Lower bounds from smaller clusters, for a negative biexciton with hole mass 1 and electron mass 5

Five point charges move in continuous three-dimensional space, with H = Σ pᵢ²/2mᵢ + Σᵢ<ⱼ qᵢqⱼ/rᵢⱼ and ħ = 1. Particles 1 to 5 have charges −1, −1, −1, +1, +1 and masses 5, 5, 5, 1, 1. E is the bottom of the spectrum, at zero total momentum. No exclusion principle is imposed, as if identical particles were bosons or all had different internal states. Labels such as 14 name groups of particles. Bound E by splitting H.

Bounds are rounded outwards (lower ones down, upper ones up). Gaps, and percentages of them, come from the printed numbers.

If H is split into pieces, E is at least the sum of their ground energies. An attraction −g/r with kinetic energy νk²/2, where the momentum k is conjugate to the separation, has the ground energy −g²/(2ν). An isolated pair has ν = 1/mᵢ + 1/mⱼ:
attracting pairs | g | ν | energy alone
14, 15, 24, 25, 34, 35 | 1 | 1.2 | −5/12

Drop the repulsions (12, 13, 23, 45) and divide each particle's kinetic energy equally among its attractions. Rounded down, the pairs get ν₁₄ = ν₁₅ = ν₂₄ = ν₂₅ = ν₃₄ = ν₃₅ = 13/30, so E ≥ −½[6 × 1/(13/30)] ≥ −6.9231. Tuning the shares was found to gain under 1%.

At zero total momentum p₁ can be eliminated, and any combination Σcₙpₙ with cⱼ − cᵢ = 1 (and c₁ = 0) is conjugate to the separation of i and j. A semidefinite program picks
k₁₄ = 0.392p₂ + 0.392p₃ + p₄ + 0.284p₅, ν₁₄ = 0.65
k₁₅ = 0.392p₂ + 0.392p₃ + 0.284p₄ + p₅, ν₁₅ = 0.65
k₂₄ = −0.392p₂ + 0.608p₄ − 0.108p₅, ν₂₄ = 0.65
k₂₅ = −0.392p₂ − 0.108p₄ + 0.608p₅, ν₂₅ = 0.65
k₃₄ = −0.392p₃ + 0.608p₄ − 0.108p₅, ν₃₄ = 0.65
k₃₅ = −0.392p₃ − 0.108p₄ + 0.608p₅, ν₃₅ = 0.65
To three decimals, Σνk² is 0.4p₂² + 0.4p₃² + 1.198p₄² + 1.198p₅² + 0.4p₂·p₃ + 0.4p₂·p₄ + 0.4p₂·p₅ + 0.4p₃·p₄ + 0.4p₃·p₅ + 0.397p₄·p₅, and twice the kinetic energy is 0.4p₂² + 0.4p₃² + 1.2p₄² + 1.2p₅² + 0.4p₂·p₃ + 0.4p₂·p₄ + 0.4p₂·p₅ + 0.4p₃·p₄ + 0.4p₃·p₅ + 0.4p₄·p₅. Unrounded, the latter minus the former is positive semidefinite. So E ≥ −½[6 × 1/0.65] ≥ −4.6154.

A triple can also keep part of a repulsion. Each takes a positive part of the kinetic form, which fixes its three ν (rounded here, with their shares of the isolated values; the rest of each is spent in triples that lack that pair). Its energy is at least inf (hφ)/φ for its Hamiltonian h and any φ > 0 (Barta). Here log φ is a polynomial of 255 terms in compactified distances, and Bernstein expansions verify the infimum. With optimized shares:
145 (and likewise 245, 345): potential −0.18/r₁₄ − 0.18/r₁₅ + (1/3)/r₄₅, with ν₁₄ = 0.1679 (14%), ν₁₅ = 0.1679 (14%), ν₄₅ < 0.0001. Its pair 14 alone would have −0.09649, and the triple is above −0.09661.
124 (and likewise 125, 134, 135, 234, 235): potential −0.41/r₁₄ − 0.41/r₂₄ + 0.5/r₁₂, with ν₁₄ = 0.4046 (34%), ν₂₄ = 0.4046 (34%), ν₁₂ = 0.0010 (0.25%). Its pair 14 alone would have −0.2077, and the triple is above −0.20924.
So E ≥ −3 × 0.09661 − 6 × 0.20924 ≥ −1.5453.

From above, 300 correlated Gaussians give E ≤ −0.9593, in ball arithmetic. Relative to that energy:
pieces | E ≥ | gap | seconds
pairs, equal shares | −6.9231 | 622% | –
pairs, mixed momenta | −4.6154 | 381% | 0.02
triples | −1.5453 | 61% | 33
Thus −1.5453 ≤ E ≤ −0.9593, from the row for triples. Triples close 84% of the gap that pairs leave.

The rest is uncertified. The triples' own trial energies add up to −1.5361, so up to about 1.6% of their gap comes from bounding them, and the rest from the splitting. With the repulsions dropped, the best triples would give about −4.43. In the Gaussian state the repulsion is 1.09 (12, 13, 23) and 0.406 (45), or 41% of the pairs' gap of 3.6561. Each triple's mean in that state exceeds its bound. The last column is the loss, relative to |E|, of the best splitting without that triple and its copies.
triple | mean | excess, over all copies | loss without it
145 (×3) | −0.01420 | 0.24723 | 25%
124 (×6) | −0.15280 | 0.33864 | 210%

The relaxations' optimal ⟨1/r⟩, beside the Gaussian state's:
pairs | coupling | pairs' optimum | triples' optimum | Gaussians
12, 13, 23 | +1 | dropped | 0.049 | 0.362
14, 15, 24, 25, 34, 35 | −1 | 1.54 | 0.54 | 0.569
45 | +1 | dropped | under 0.003 | 0.406